Bottom of the lowest band, from local energies, in a hexagonal lattice with space group P3̄

A particle in the infinite continuum has H = −∇² + V, where

V = −0.3 C₁ + 0.2 C₂
C₁ = cos(x + z) + cos(y − z) + cos(x − y − z)
C₂ = cos(2x − y + z) + cos(x − 2y − z) + cos(x + y − z)

The coordinates are the phases bᵢ·r of the cell's reciprocal basis, so ∇² = ∂x² + ∂x∂y + ∂y² + 0.5∂z², with energies in units of ħ²b₁²/2m. Reciprocal vectors G = (h, j, l) have integer entries, and |G|² = h² + hj + j² + 0.5l². Bound the least energy E₀, which is measured from V's mean.

Bounds and percentage ranges are rounded outwards (lower limits down, upper ones up). Percentages come from the printed numbers.

Term by term V ≥ −(0.3×3 + 0.2×3) = −1.5, and subdividing the cell proves V ≥ v = −1.31. To improve on E₀ ≥ −1.31, write H = (∇ + ∇S)†·(∇ + ∇S) + ε, with S real and periodic. Here ε = V + ∇²S − |∇S|² is the local energy of exp(−S). The first term is nonnegative and annihilates exp(−S), so min ε ≤ E₀ ≤ max ε (Barta).

Build S from C₁ and C₂. Each symmetrized wave C below has −∇²C = tC, so its coefficient in ∇Cᵢ·∇Cⱼ is that in CᵢCⱼ times (tᵢ + tⱼ − t)/2.

wave | t | size at most
C₁ | 1.5 | 3
C₂ | 3.5 | 3
C₃ = cos x + cos y + cos(x − y) | 1 | 3
C₄ = cos(2x − y) + cos(x − 2y) + cos(x + y) | 3 | 3
C₅ = cos(x + 2z) + cos(y − 2z) + cos(x − y − 2z) | 3 | 3
C₆ = cos(x − 2z) + cos(y + 2z) + cos(x − y + 2z) | 3 | 3
C₇ = cos 2x + cos 2y + cos(2x − 2y) | 4 | 3
C₈ = cos(2x − y − 2z) + cos(x − 2y + 2z) + cos(x + y + 2z) | 5 | 3
C₉ = cos(2x + 2z) + cos(2y − 2z) + cos(2x − 2y − 2z) | 6 | 3
C₁₀ = cos(2x − 2z) + cos(2y + 2z) + cos(2x − 2y + 2z) | 6 | 3
C₁₁ = cos(3x − 2y) + cos(2x + y) + cos(x − 3y) | 7 | 3
C₁₂ = cos 3x + cos 3y + cos(3x − 3y) | 9 | 3
C₁₃ = cos(3x − y + 2z) + cos(2x − 3y − 2z) + cos(x + 2y − 2z) | 9 | 3
C₁₄ = cos(4x − 2y + 2z) + cos(2x − 4y − 2z) + cos(2x + 2y − 2z) | 14 | 3

C₁² = 3/2 + C₄ + C₆ + (1/2) C₉, so |∇C₁|² = 9/4 − (3/4) C₉
C₁C₂ = (1/2) C₃ + (1/2) C₅ + (1/2) C₇ + (1/2) C₁₀ + (1/2) C₁₁ + (1/2) C₁₃, so ∇C₁·∇C₂ = C₃ + (1/2) C₅ + (1/4) C₇ − (1/4) C₁₀ − (1/2) C₁₁ − C₁₃
C₂² = 3/2 + C₈ + C₁₂ + (1/2) C₁₄, so |∇C₂|² = 21/4 + C₈ − C₁₂ − (7/4) C₁₄

For S = s₁C₁ + s₂C₂, ε has mean −2.25 s₁² − 5.25 s₂², and its terms include C₁ times −0.3 − 1.5 s₁ and C₂ times 0.2 − 3.5 s₂.

The coefficients −0.2 and 2/35 would make ∇²S cancel V. Tuned for a term-by-term estimate, S = −0.2 C₁ + 0.057 C₂ gives
ε = −0.10705725 + 0.0005 C₂ + 0.0228 C₃ + 0.0114 C₅ + 0.0057 C₇ − 0.003249 C₈ + 0.03 C₉ − 0.0057 C₁₀ − 0.0114 C₁₁ + 0.003249 C₁₂ − 0.0228 C₁₃ + 0.00568575 C₁₄.
The waves add up to at most 0.3675 in size, so E₀ ≥ −0.475.

Tuned for the true minimum, S = −0.19 C₁ + 0.053 C₂ gives
ε = −0.09597225 − 0.015 C₁ + 0.0145 C₂ + 0.02014 C₃ + 0.01007 C₅ + 0.005035 C₇ − 0.002809 C₈ + 0.027075 C₉ − 0.005035 C₁₀ − 0.01007 C₁₁ + 0.002809 C₁₂ − 0.02014 C₁₃ + 0.00491575 C₁₄.
At (π, π/2, π), ε ≈ −0.224, and subdivision proves −0.250 ≤ ε ≤ 0.08 everywhere.

Since min ε is concave in S, it can be maximized numerically, and then proved by subdivision. The listed waves join S in order of their terms' sizes in the last ε above. The shortfall is measured from the upper end of −0.10700 ≤ E₀ ≤ −0.10699, which Ritz's method and a Schur complement give in 472 fully symmetric functions (the ground state is positive, so it has that symmetry).

waves in S | rounded coefficients of C₁, C₂ | E₀ ≥ | relative shortfall | time
C₁ and C₂ | −0.19, 0.053 | −0.248 | 132% | 63 ms
+ C₃, C₉ | −0.19, 0.050 | −0.200 | 87% | 0.1 s
+ C₅, C₁₁, C₁₃ | −0.20, 0.056 | −0.155 | 45% | 0.3 s
+ C₄, C₆, C₇, C₈, C₁₀, C₁₂, C₁₄ | −0.19, 0.055 | −0.136 | 27% | 1.4 s
+ 14 more from the previous row's ε | −0.20, 0.056 | −0.1128 | 5.4% | 0.96 s

Second-order perturbation theory gives −0.3²×(3/2)/1.5 − 0.2²×(3/2)/3.5 ≈ −0.10714, which is provably too low, by 0.13% to 0.15% of |E₀|.

Scale V by λ, and compare the first row's bound and relative shortfall with those of the Schur complement on the 11 functions of least t, which lowers λV among the rest to a floor proved afresh for each λ. Barta's bounds use the unrounded coefficients.

λ | E₀ at most | floor of λV | rounded coefficients in S | Barta | Schur
0.25 | −0.00669417 | −0.327 | −0.050, 0.014 | −0.01640 (145%) | −0.00669445 (0.0042%)
1 | −0.10699 | −1.31 | −0.19, 0.053 | −0.248 (132%) | −0.10734 (0.33%)
4 | −1.69 | −5.24 | −0.48, 0.14 | −2.40 (42%) | −2.26 (34%)
16 | −13.1 | −21 | −0.92, 0.36 | −14.5 (11%) | −20.1 (53%)

Barta's bound is the higher only at λ = 16.